59 particles with the inverse-cube repulsion 1/r³ in a periodic 2D cell

59 identical classical particles lie in a periodic cell of area 59, which is a 60° rhombus. They and their images interact by v(r) = 1/r³. Enclose e₀, the least value of the energy per particle e.

Bounds, including those on the frustration, are rounded outwards (lower ones down, upper ones up). Gaps come from the printed bounds.

The edges are 8.254, 8.254, and the wave exp(2πik·x) with indices (n₁ n₂) has k² = q/51.095, where q = n₁² + n₂² − n₁n₂. Take Ewald's split v = s + w with s = ∫ exp(−τr²) τ^(1/2) dτ/Γ(3/2) over τ > π, and let a hat denote the Fourier transform. Then e = b + ½ Σ s(r) + ½ Σ m ŵ(k). The first sum is over a particle's partners and images, averaged over particles, and the second over k ≠ 0, with m = |Σ exp(2πik·x)|²/3481. The constant is b = [ŵ(0) − w(0)]/2 = 4.18879. Both sums are nonnegative, so e₀ ≥ 4.188.

A Bravais lattice fits if its reciprocal basis has integer indices with determinant ±59. The best found are:
basis | q | first three r (partners) | ½ Σ s | ½ Σ m ŵ | e, at most
(8 5) (1 8) | 49, 57 | 0.979 (2), 1.056 (2), 1.243 (2) | 0.18954 | 0.12029 | 4.4987
(1 7) (9 4) | 43, 61 | 0.917 (2), 1.093 (2), 1.378 (2) | 0.245 | 0.148 | 4.582
(5 7) (7 −2) | 39, 67 | 0.874 (2), 1.145 (2), 1.42 (2) | 0.312 | 0.180 | 4.681
(7 4) (1 9) | 37, 73 | 0.851 (2), 1.195 (2), 1.335 (2) | 0.360 | 0.202 | 4.751
The best of 304 numerical descents is lower by 0.0310. A particle's nearest partners average 5.39 at 0.95–1.12, 0.068 at 1.14, 0.14 at 1.15–1.17, 0.068 at 1.19, 0.14 at 1.23–1.24 and 0.14 at 1.32–1.33, and its verified energy gives e₀ ≤ 4.4677.

Following Delsarte and Yudin, move a function g(x) = Σ g_k cos(2πk·x)/59 from the first sum to the second. Both stay nonnegative if g lies below s summed over images and g_k ≥ −ŵ(k), and the bound rises by [g₀ − g(0)]/2. Linear programs find g, and Taylor bounds on boxes prove the inequality. Gaps are relative to the 0.279 between b and the upper bound. Unused waves have g_k = 0, so their ½ Σ m ŵ is dropped, which is listed for the best trial on the same scale. The relaxed (dual) optimum can give an unused wave an impossible m ≤ −0.002, and the first with k² < 5.5 is named.
q up to | waves | lower bound | gap | dropped | violated | seconds
16 | 60 | 4.212 | 92% | 39% | m(5 3) = −0.22 | 0.2
31 | 120 | 4.305 | 58% | 39% | m(6 6) = −0.26 | 0.2
57 | 210 | 4.343 | 45% | 4.6% | m(9 8) = −0.15 | 0.4
112 | 420 | 4.4450 | 8.1% | under 0.1% | m(12 9) = −0.21 | 0.3
171 | 624 | 4.4478 | 7.1% | under 0.1% | m(15 11) = −0.0066 | 1.1
256 | 930 | 4.4479 | 7.1% | under 0.1% | m(18 13) = −0.11 | 0.8
So 4.4479 ≤ e₀ ≤ 4.4677.

Some waves of the best certificate, with m averaged over those related by symmetry (uncertified; 0 means zero within the solvers' tolerance):
indices | number | q | k | ŵ | ŵ + g_k | m, relaxed | m, trial
(1 1) | 6 | 1 | 0.140 | 7.81 | 8.53 | 0 | 1×10⁻⁵
(2 1) | 6 | 3 | 0.242 | 5.25 | 5.85 | 0 | 5×10⁻⁶
(2 2) | 6 | 4 | 0.280 | 4.49 | 5.04 | 0 | 3×10⁻⁵
(6 6) | 6 | 36 | 0.839 | 0.201 | 0.123 | 0 | 0.0001
(7 4) | 12 | 37 | 0.851 | 0.186 | 0.100 | 0 | 0.0001
(7 5) | 12 | 39 | 0.874 | 0.158 | 0.0760 | 0 | 0.00038
(7 6) | 12 | 43 | 0.917 | 0.116 | 0.0413 | 0 | 0.0057
(8 4) | 6 | 48 | 0.969 | 0.0784 | 0.010 | 0 | 0.0021
(7 7) | 6 | 49 | 0.979 | 0.0726 | 0.012 | 0 | 0.00059
(8 5) | 12 | 49 | 0.979 | 0.0726 | 0.0088 | 0 | 0.0087
(8 6) | 12 | 52 | 1.009 | 0.0577 | 0.0038 | 0 | 0.023
(8 7) | 12 | 57 | 1.056 | 0.0396 | 0 | 0.27 | 0.33
(9 5) | 12 | 61 | 1.093 | 0.0294 | 0 | 0.18 | 0.0014
(9 6) | 12 | 63 | 1.110 | 0.0253 | 0.00059 | 0 | 0.0045
(8 8) | 6 | 64 | 1.119 | 0.0235 | 0 | 0.10 | 0.042
(9 7) | 12 | 67 | 1.145 | 0.0189 | 0.0021 | 0 | 0.048
(9 8) | 12 | 73 | 1.195 | 0.0122 | 0.0040 | 0 | 0.032
(10 5) | 6 | 75 | 1.212 | 0.0106 | 0.010 | 0 | 2×10⁻⁵
(10 6) | 12 | 76 | 1.220 | 0.00983 | 0.010 | 0 | 5×10⁻⁵
(10 7) | 12 | 79 | 1.243 | 0.00792 | 0.010 | 0 | 0.0056
Over all waves, and from unrounded values, the trial's ½ Σ (ŵ + g_k) m is 45% of the gap, with 7% from (7 6), and its pairs' s − g is the rest.

The infinite triangular crystal has e = 4.4464. This cell provably frustrates it, by between 0.0015 and 0.022 per particle.